Five particles of charge −1 and two of charge 3 in a parabolic dot, at coupling 0.01

In the 3D continuum and in oscillator units, H = Σ (pᵢ² + rᵢ²)/2 + 0.01Σ qᵢqⱼ/rᵢⱼ, with each pair counted once, q = −1 for five particles and q = 3 for two, and no exchange symmetry imposed. Bound the lowest energy E.

Final and intermediate bounds are rounded outwards (lower ones down, upper ones up). Gaps come from the printed numbers.

1. Hall and Post's identity. Σ pᵢ² = ((Σ pᵢ)² + Σ (pᵢ − pⱼ)²)/7, and the same holds for positions. A pair has r = rᵢⱼ, −i∇ = (pᵢ − pⱼ)/2 and g = (7/2)qᵢqⱼ times the coupling. H is the centre of mass, at 3/2, plus 2/7 of a sum over pairs of h = −∇² + r²/4 + g/r, with g = 0.035 for ten −− pairs, 0.315 for one ++ pair and −0.105 for ten +− pairs. Replacing each h by its lowest level bounds E from below. That is an s level, so only s levels count here. At g = 0 the first two are 3/2 and 7/2. In the first, ⟨1/r⟩ = √(2/π), which is between 0.79788 and 0.79789, ⟨r⟩ is twice that, and 1/r has the variance 1 − 2/π < 0.3634.

2. Shared kinetic energy and Bazley. An attraction can take a share t of the kinetic energy, which makes a hydrogen atom at −g²/(4t) and leaves an oscillator scaled by √(1 − t). By Cauchy–Schwarz, a repulsion lifts the lowest level by at least g/⟨r⟩, up to the next s level (Bazley).
g = 0.035: h ≥ 1.5 + min(0.035/(2·0.79789), 2) ≥ 1.521932
g = 0.315: h ≥ 1.5 + min(0.315/(2·0.79789), 2) ≥ 1.697395
g = −0.105: h ≥ 1.5·√0.94 − 0.105²/(4·0.06) ≥ 1.408366
So E ≥ 3/2 + (20/7)·1.521932 + (2/7)·1.697395 + (20/7)·1.408366 = 10.35725.

3. Temple's inequality. In the ground state at g = 0, h has the mean 3/2 + g√(2/π) and the variance g²(1 − 2/π). If the mean is below the second s level, the lowest is at least mean − variance/(second − mean). A repulsion only raises levels, and for an attraction, Weyl's inequality bounds the second s level by the oscillator's second plus the atom's first.
g = 0.035: the second s level is at least 3.5, and the mean is between 1.527925 and 1.527926, so h ≥ 1.527925 − 0.3634·0.035²/(3.5 − 1.527926) ≥ 1.527699.
g = 0.315: the second s level is at least 3.5, and the mean is between 1.751333 and 1.751334, so h ≥ 1.751333 − 0.3634·0.315²/(3.5 − 1.751334) ≥ 1.730712.
g = −0.105: the second s level is at least 3.5·√0.96 − 0.105²/(4·0.04) ≥ 3.360, and the mean is between 1.416222 and 1.416223, so h ≥ 1.416222 − 0.3634·0.105²/(3.360 − 1.416223) ≥ 1.414160.
So E ≥ 3/2 + (20/7)·1.527699 + (2/7)·1.730712 + (20/7)·1.414160 ≥ 10.39980.

4. A squeezed Gaussian. Any state's mean energy bounds E from above. Take the ground state without charges, and multiply the variance of each relative (Jacobi) mode by some u, which makes its energy 0.75(u + 1/u). A pair whose variance is multiplied by s has ⟨1/r⟩ = √(2/π)/√s. A like pair has its group's factor. The variance of a +− pair comes from each particle's offset from its group's centre, with the share (n − 1)/(2n) for a group of n, and the rest from the centres' separation. Take u = 1 for the four modes within the negative charges, 1 for the mode within the positive charges and 0.97 for the motion of one sign against the other. A +− pair's variance is then multiplied by 0.4 + 1/4 + 0.35·0.97 = 0.9895.
The relative oscillators give 0.75·(4·(1 + 1) + 1 + 1 + 0.97 + 1/0.97) ≤ 9.000696, and the charges 0.01·√(2/π)·(10 + 9 − 30/√0.9895) ≤ −0.089033. So E ≤ 3/2 + 9.000696 − 0.089033 ≤ 10.41167.

Result: 10.39980 ≤ E ≤ 10.41167. Relative to the attraction in the free ground state, 10·0.03·√(2/π) ≈ 0.239, the gaps are 22.8% (shared kinetic energy and Bazley) and 5.0% (Temple). So the charges lower the energy from 21/2.

Second case. H = Σ (pᵢ² + rᵢ²)/2 + 0.02Σ qᵢqⱼ/rᵢⱼ, with each pair counted once, q = −1 for five particles and q = 3 for two, and no exchange symmetry imposed.

1. Hall and Post's identity. H is the centre of mass, at 3/2, plus 2/7 of a sum over pairs of h = −∇² + r²/4 + g/r, with g = 0.07 for ten −− pairs, 0.63 for one ++ pair and −0.21 for ten +− pairs.

2. Shared kinetic energy and Bazley.
g = 0.07: h ≥ 1.5 + min(0.07/(2·0.79789), 2) ≥ 1.543865
g = 0.63: h ≥ 1.5 + min(0.63/(2·0.79789), 2) ≥ 1.894791
g = −0.21: h ≥ 1.5·√0.88 − 0.21²/(4·0.12) ≥ 1.315249
So E ≥ 3/2 + (20/7)·1.543865 + (2/7)·1.894791 + (20/7)·1.315249 ≥ 10.21026.

3. Temple's inequality.
g = 0.07: the second s level is at least 3.5, and the mean is between 1.555851 and 1.555852, so h ≥ 1.555851 − 0.3634·0.07²/(3.5 − 1.555852) ≥ 1.554935.
g = 0.63: the second s level is at least 3.5, and the mean is between 2.002667 and 2.002668, so h ≥ 2.002667 − 0.3634·0.63²/(3.5 − 2.002668) ≥ 1.906340.
g = −0.21: the second s level is at least 3.5·√0.92 − 0.21²/(4·0.08) ≥ 3.219, and the mean is between 1.332444 and 1.332445, so h ≥ 1.332444 − 0.3634·0.21²/(3.219 − 1.332445) ≥ 1.323949.
So E ≥ 3/2 + (20/7)·1.554935 + (2/7)·1.906340 + (20/7)·1.323949 ≥ 10.27005.

4. A squeezed Gaussian. Take u = 0.997 for the four modes within the negative charges, 1.01 for the mode within the positive charges and 0.95 for the motion of one sign against the other. A +− pair's variance is then multiplied by 0.4·0.997 + (1/4)·1.01 + 0.35·0.95 = 0.9838.
The relative oscillators give 0.75·(4·(0.997 + 1/0.997) + 1.01 + 1/1.01 + 0.95 + 1/0.95) ≤ 9.002076, and the charges 0.02·√(2/π)·(10/√0.997 + 9/√1.01 − 30/√0.9838) ≤ −0.179932. So E ≤ 3/2 + 9.002076 − 0.179932 ≤ 10.32215.

Result: 10.27005 ≤ E ≤ 10.32215. Relative to the attraction in the free ground state, 10·0.06·√(2/π) ≈ 0.479, the gaps are 23.4% (shared kinetic energy and Bazley) and 10.9% (Temple). So the charges lower the energy from 21/2.

Third case. H = Σ (pᵢ² + rᵢ²)/2 + 0.05Σ qᵢqⱼ/rᵢⱼ, with each pair counted once, q = −1 for five particles and q = 3 for two, and no exchange symmetry imposed.

1. Hall and Post's identity. H is the centre of mass, at 3/2, plus 2/7 of a sum over pairs of h = −∇² + r²/4 + g/r, with g = 0.175 for ten −− pairs, 1.575 for one ++ pair and −0.525 for ten +− pairs.

2. Shared kinetic energy and Bazley.
g = 0.175: h ≥ 1.5 + min(0.175/(2·0.79789), 2) ≥ 1.60966
g = 1.575: h ≥ 1.5 + min(1.575/(2·0.79789), 2) ≥ 2.48697
g = −0.525: h ≥ 1.5·√0.7 − 0.525²/(4·0.3) ≥ 1.02530
So E ≥ 3/2 + (20/7)·1.60966 + (2/7)·2.48697 + (20/7)·1.02530 ≥ 9.7390.

3. Temple's inequality.
g = 0.175: the second s level is at least 3.5, and the mean is between 1.63962 and 1.63963, so h ≥ 1.63962 − 0.3634·0.175²/(3.5 − 1.63963) ≥ 1.63363.
g = 1.575: the second s level is at least 3.5, and the mean is between 2.75666 and 2.75667, so h ≥ 2.75666 − 0.3634·1.575²/(3.5 − 2.75667) ≥ 1.54392, and step 2's value stays.
g = −0.525: the second s level is at least 3.5·√0.8 − 0.525²/(4·0.2) ≥ 2.785, and the mean is between 1.08111 and 1.08112, so h ≥ 1.08111 − 0.3634·0.525²/(2.785 − 1.08112) ≥ 1.02232, and step 2's value stays.
So E ≥ 3/2 + (20/7)·1.63363 + (2/7)·2.48697 + (20/7)·1.02530 ≥ 9.8075.

4. A squeezed Gaussian. Take u = 0.99 for the four modes within the negative charges, 1 for the mode within the positive charges and 0.88 for the motion of one sign against the other. A +− pair's variance is then multiplied by 0.4·0.99 + 1/4 + 0.35·0.88 = 0.954.
The relative oscillators give 0.75·(4·(0.99 + 1/0.99) + 1 + 1 + 0.88 + 1/0.88) ≤ 9.01258, and the charges 0.05·√(2/π)·(10/√0.99 + 9 − 30/√0.954) ≤ −0.46534. So E ≤ 3/2 + 9.01258 − 0.46534 ≤ 10.0473.

Result: 9.8075 ≤ E ≤ 10.0473. Relative to the attraction in the free ground state, 10·0.15·√(2/π) ≈ 1.20, the gaps are 25.7% (shared kinetic energy and Bazley) and 20.0% (Temple). So the charges lower the energy from 21/2.